Anticommutation bounds for Ising bonds with mixed axes in a field on a doubly bridged pair of tetrahedra

With Pauli matrices X, Y, Z on 8 sites, H is the sum of
XᵢXⱼ on i–j = 1–2, 1–3, 1–4, 2–3, 3–6, 4–5, 5–7, 5–8, 6–8, 7–8
ZᵢZⱼ on i–j = 2–4, 3–4, 5–6, 6–7
−Zᵢ on every site
Bound its lowest eigenvalue E₀.

Bounds, including those on the stars' eigenvalues, are rounded outwards (lower ones down, upper ones up). Percentages come from the printed bounds.

The 22 terms alone give E₀ ≥ −22×1 = −22. If strings P anticommute in pairs, (Σ cP)² = Σ c². Split H into such groups, and add up their minima:
  X₁X₂ − Z₂ ≥ −√2
  X₁X₃ − Z₃ ≥ −√2
  X₁X₄ − Z₄ ≥ −√2
  X₂X₃ + Z₃Z₄ ≥ −√2
  X₃X₆ − Z₆ ≥ −√2
  X₄X₅ + Z₂Z₄ ≥ −√2
  X₅X₇ − Z₅ ≥ −√2
  X₅X₈ + Z₅Z₆ ≥ −√2
  X₆X₈ + Z₆Z₇ ≥ −√2
  X₇X₈ − Z₇ ≥ −√2
  −Z₁ ≥ −1
  −Z₈ ≥ −1
So E₀ ≥ −10×√2 − 2×1 ≥ −16.143.

Halving some terms between two groups does better:
  X₁X₂ − Z₁ ≥ −√2
  X₁X₃ − Z₃ ≥ −√2
  X₁X₄ + Z₃Z₄ ≥ −√2
  0.5X₂X₃ + Z₂Z₄ ≥ −√1.25
  0.5X₂X₃ − Z₂ ≥ −√1.25
  X₃X₆ − Z₆ ≥ −√2
  X₄X₅ − Z₄ ≥ −√2
  X₅X₇ − Z₅ ≥ −√2
  X₅X₈ + Z₅Z₆ ≥ −√2
  X₆X₈ − Z₈ ≥ −√2
  0.5X₇X₈ + Z₆Z₇ ≥ −√1.25
  0.5X₇X₈ − Z₇ ≥ −√1.25
So E₀ ≥ −8×√2 − 4×√1.25 ≥ −15.786.

Or split H into stars, each with the field on a site and half of each of its bonds. Their lowest eigenvalues are at least −1.803 for {1,2,7,8}, −2.122 for {3,5} and −2.237 for {4,6}, so E₀ ≥ −15.93.

From above, take a stabilizer state with Z₁ = Z₂ = Z₃ = Z₅ = Z₇ = Z₈ = +1 and Z₂Z₄ = Z₅Z₆ = −1. Then Z₃Z₄ = Z₂Z₄·Z₂·Z₃ = −1, Z₆Z₇ = Z₅Z₆·Z₅·Z₇ = −1, Z₄ = Z₂Z₄·Z₂ = −1 (frustrated) and Z₆ = Z₅Z₆·Z₅ = −1 (frustrated). The other 10 terms average 0, as each anticommutes with one of these (X₁X₂ with Z₁, X₁X₃ with Z₁, X₁X₄ with Z₁, X₂X₃ with Z₂, X₃X₆ with Z₃, X₄X₅ with Z₅, X₅X₇ with Z₅, X₅X₈ with Z₅, …). So E₀ ≤ −10×1 + 2×1 = −8.

Diagonalization certifies −9.77728 ≤ E₀ ≤ −9.77727. Relative to that upper bound, the groups are 61% off, the stars 63% and the stabilizer state 18%. A moment bound minimizes ⟨H⟩ requiring only ⟨O†O⟩ ≥ 0, for O in the span of 1 and:
  the 24 single Paulis (52 moments after symmetry): E₀ ≥ −12.468, 28% off
  the 22 terms, knowing only which anticommute (Lovász): E₀ ≥ −15.621, 60% off
  the terms, with their true products (102 moments): E₀ ≥ −10.571, 8.1% off
  + all strings on a site or bond (800 moments, 0.5 s): E₀ ≥ −9.794, 0.17% off
  + products of touching terms (972 moments, 0.8 s): E₀ ≥ −9.7833, 0.062% off
  + products of any two terms (1925 moments, 7 s): E₀ ≥ −9.77729, <0.001% off

Uncertified means of each type of term:
term | Lovász | last relaxation | a ground state
XX | −0.640 | −0.378 | −0.378
ZZ | −0.768 | −0.600 | −0.600
Z | 0.768 | 0.450 | 0.450